Choosing moments to bound the energy of a C₁₂H₁₂ hydrocarbon with one heptagon in the Hubbard model

The molecule is C₁₂H₁₂, with the SMILES C=C1C=CC(=C)C(=C)C(=C)C1=C. Its 12 carbons, numbered in that order, have one π orbital each, and the 12 bonds are 1–2–3–4–5–6, 7–8, 9–10, 11–12, 2–11, 5–7, 7–9 and 9–11. The Hamiltonian is H = −t Σ hᵢⱼ + U Σ nᵢ↑nᵢ↓, where hᵢⱼ = Σσ (c†ᵢσ cⱼσ + h.c.) hops along a bond. Here t = 1 and U = 3, so energies are in units of t.

E₀ is the lowest energy of this finite lattice model with 12 π electrons. Which of 11 families of constraints raise a lower bound on it most?

Bounds are rounded outwards (lower ones down, upper ones up), and in the table of candidates, shares between 1.5% and 2% are rounded down. Unless stated otherwise, gaps and percentages come from the printed numbers.

The Hückel levels are −2.337, −1.764, −1.569, −0.694, −0.593, −0.374, 0.396, 0.472, 1, 1.163, 2.061 and 2.238, so 12 free electrons close a shell below a gap of 0.770, at a total of −14.66. With the interaction, the best determinant found, which breaks spin symmetry with |n↑ − n↓| up to 0.81, gives E₀ ≤ −6.6306, and a Lanczos vector of spin 0 over 853,776 determinants gives E₀ ≤ −8.0380. Their difference, 1.4074, serves as the correlation energy.

A ground state makes the matrix ⟨A†B⟩ positive semidefinite for A, B in any list of operators, and has ⟨A†(Σnᵢ − 12)⟩ = 0, so the least ⟨H⟩ under these conditions is a lower bound. The first list has 1, cᵢσ, nᵢ, nᵢ↑nᵢ↓, cᵢ↑cᵢ↓, the spins Sᵢ and their adjoints. Averaging over spin rotations and the symmetry (1↔6, 2↔5, 3↔4, 7↔11, 8↔12) leaves 261 unknown moments, and the bound is −14.6622. No state has the optimal moments found. They make atom 2 empty, single and double with probabilities p₀ = 0.000, p₁ = 1.000 and p₂ = 0.000, for which Cauchy–Schwarz limits √(⟨h₁₂⟩² + ⟨h₂₃⟩² + ⟨h₂,₁₁⟩²) to √(8p₁)(√p₀ + √p₂) = 0.00, yet they have √(1.617² + 0.884² + 0.747²) = 1.99.

At atom 2 the equations of motion are
  [c₂↑, H] = −c₁↑ − c₃↑ − c₁₁↑ + 3n₂↓c₂↑,
  [n₂↓c₂↑, H] = 3n₂↓c₂↑ − (n₂↓c₁↑ − S⁻₂c₁↓ + c†₁↓c₂↑c₂↓) − (n₂↓c₃↑ − S⁻₂c₃↓ + c†₃↓c₂↑c₂↓) − (n₂↓c₁₁↑ − S⁻₂c₁₁↓ + c†₁₁↓c₂↑c₂↓).
They suggest some of these 11 candidates, each taken together with adjoints, spin-rotated images and i ↔ j:
- Hubbard operators: nᵢ↓cᵢ↑ on the 12 atoms
- bond hops: c†ᵢσ cⱼσ′ on the 12 bonds
- bond pairs: cᵢσ cⱼσ′ on the 12 bonds
- spin-dressed electrons: Sᶻᵢcⱼ↑ + S⁻ᵢcⱼ↓ on the 12 bonds
- pair-dressed holes: c†ⱼ↓cᵢ↑cᵢ↓ on the 12 bonds
- exchange operators: Sᵢ·Sⱼ on the 12 bonds
- spin-dressed Hubbard operators: Sᶻᵢ(nⱼ↓ − ½)cⱼ↑ + S⁻ᵢ(nⱼ↑ − ½)cⱼ↓ on the 12 bonds
- distant spin dressings: Sᶻᵢcₖ↑ + S⁻ᵢcₖ↓ on the 17 pairs i, k two bonds apart
- distant hops: c†ᵢσ cₖσ′ on the 17 pairs i, k two bonds apart
- two-site density matrices: ρ ⪰ 0 on the 12 bonds
- three-site density matrices: ρ ⪰ 0 on the 17 connected triples

Each round tries every candidate left. The table gives the share of the remaining gap that it closes, and the best is kept. A row ends when its family is kept, and too large means over 3500 moments. We stop after six rounds. Figures for sets whose bounds aren't printed use unrounded values.

candidate | round 1 | round 2 | round 3 | round 4 | round 5 | round 6
Hubbard operators | 88%
bond hops | 83% | <0.1% | 17% | 3% | 3% | 5%
bond pairs | 52% | 0% | 0% | 0% | 0% | 0%
spin-dressed electrons | 0% | 58%
pair-dressed holes | 54% | 8% | 7% | 4% | too large | too large
exchange operators | 0% | 0% | 0% | 0% | 0% | 0%
spin-dressed Hubbard operators | 0% | 25% | 32% | 29%
distant spin dressings | 0% | 35% | 52%
distant hops | <0.1% | 0% | 14% | 0.1% | <0.1% | <0.1%
two-site density matrices | 40% | 0% | <0.1% | <0.1% | 1.8% | 0%
three-site density matrices | 69% | 7% | 32% | 1% | 6%

round | added | moments | largest block | seconds for the kept set | E₀ ≥ | gap/correlation energy
1 | Hubbard operators | 364 | 14 | 0.1 | −8.8488 | 58%
2 | spin-dressed electrons | 733 | 27 | 0.6 | −8.3769 | 24%
3 | distant spin dressings | 1641 | 44 | 3.8 | −8.2022 | 12%
4 | spin-dressed Hubbard operators | 2483 | 57 | 9.0 | −8.1540 | 8.2%
5 | three-site density matrices | 2845 | 57 | 14 | −8.1475 | 7.8%
6 | bond hops | 3062 | 57 | 16 | −8.1424 | 7.4%

The spin-dressed electrons work together with the Hubbard operators: they raise the bound by under 0.001 in round 1, but by 0.4719 in round 2. Once the Hubbard operators are in, the gain from bond hops falls from 5.486 to under 0.001. Leaving one family out of the final set multiplies its gap by 2.3 (Hubbard operators), 2.1 (spin-dressed electrons), 1.57 (distant spin dressings), 1.50 (spin-dressed Hubbard operators), 1.08 (three-site density matrices) and 1.05 (bond hops).

Here are some uncertified moments of the optima found, beside the symmetry-averaged trial state's. Spin correlations are left out where the energy needn't fix them yet.

moment | round 1 | round 2 | round 6 | trial state
⟨n₁⟩ | 1.000 | 1.000 | 1.001 | 1.001
⟨n₃⟩ | 0.999 | 0.998 | 0.999 | 0.999
⟨n₈⟩ | 1.000 | 1.001 | 1.001 | 1.001
⟨n₁₀⟩ | 1.000 | 1.001 | 1.001 | 1.001
⟨n₁↑n₁↓⟩ | 0.068 | 0.085 | 0.094 | 0.100
⟨n₂↑n₂↓⟩ | 0.135 | 0.144 | 0.149 | 0.148
⟨n₃↑n₃↓⟩ | 0.107 | 0.119 | 0.129 | 0.129
⟨n₇↑n₇↓⟩ | 0.131 | 0.141 | 0.147 | 0.146
⟨n₈↑n₈↓⟩ | 0.073 | 0.089 | 0.096 | 0.102
⟨n₉↑n₉↓⟩ | 0.132 | 0.141 | 0.147 | 0.146
⟨n₁₀↑n₁₀↓⟩ | 0.072 | 0.088 | 0.096 | 0.102
⟨h₁₂⟩ | 1.226 | 1.267 | 1.303 | 1.358
⟨h₂₃⟩ | 0.927 | 0.871 | 0.821 | 0.767
⟨h₂,₁₁⟩ | 0.791 | 0.749 | 0.727 | 0.681
⟨h₃₄⟩ | 1.226 | 1.284 | 1.345 | 1.372
⟨h₇₈⟩ | 1.272 | 1.319 | 1.348 | 1.391
⟨h₇₉⟩ | 0.810 | 0.760 | 0.734 | 0.689
⟨h₉,₁₀⟩ | 1.264 | 1.309 | 1.346 | 1.388
⟨S₁·S₂⟩ | – | −0.411 | −0.402 | −0.427
⟨S₂·S₃⟩ | – | −0.222 | −0.157 | −0.132
⟨S₂·S₁₁⟩ | – | −0.178 | −0.112 | −0.098
⟨S₃·S₄⟩ | – | −0.417 | −0.417 | −0.424
⟨S₇·S₈⟩ | – | −0.436 | −0.426 | −0.445
⟨S₇·S₉⟩ | – | −0.183 | −0.114 | −0.102

With the multipliers checked in interval arithmetic, the families kept give −8.1424 ≤ E₀ ≤ −8.0380. For other values of U, here is the bracket with the first list and Hubbard operators, and the share of it that one more family closes.

U | 1 | 2 | 4 | 8 | 16
E₀ ≤ | −11.939 | −9.749 | −6.724 | −3.861 | −2.012
E₀ ≥ | −12.104 | −10.250 | −7.750 | −5.040 | −2.842
bond hops | 0% | 0% | 1% | 3% | 2%
bond pairs | 0% | 0% | 0% | 0% | 0%
spin-dressed electrons | 60% | 59% | 58% | 61% | 65%
pair-dressed holes | 14% | 10% | 7% | 5% | 2%
exchange operators | 0% | 0% | 0% | 0% | 0%
spin-dressed Hubbard operators | 26% | 24% | 28% | 49% | 66%
distant spin dressings | 41% | 38% | 32% | 23% | 12%
distant hops | 0% | 0% | 0% | 0% | 0%
two-site density matrices | 0% | 0% | 0% | 0% | 0%
three-site density matrices | 3% | 4% | 9% | 17% | 23%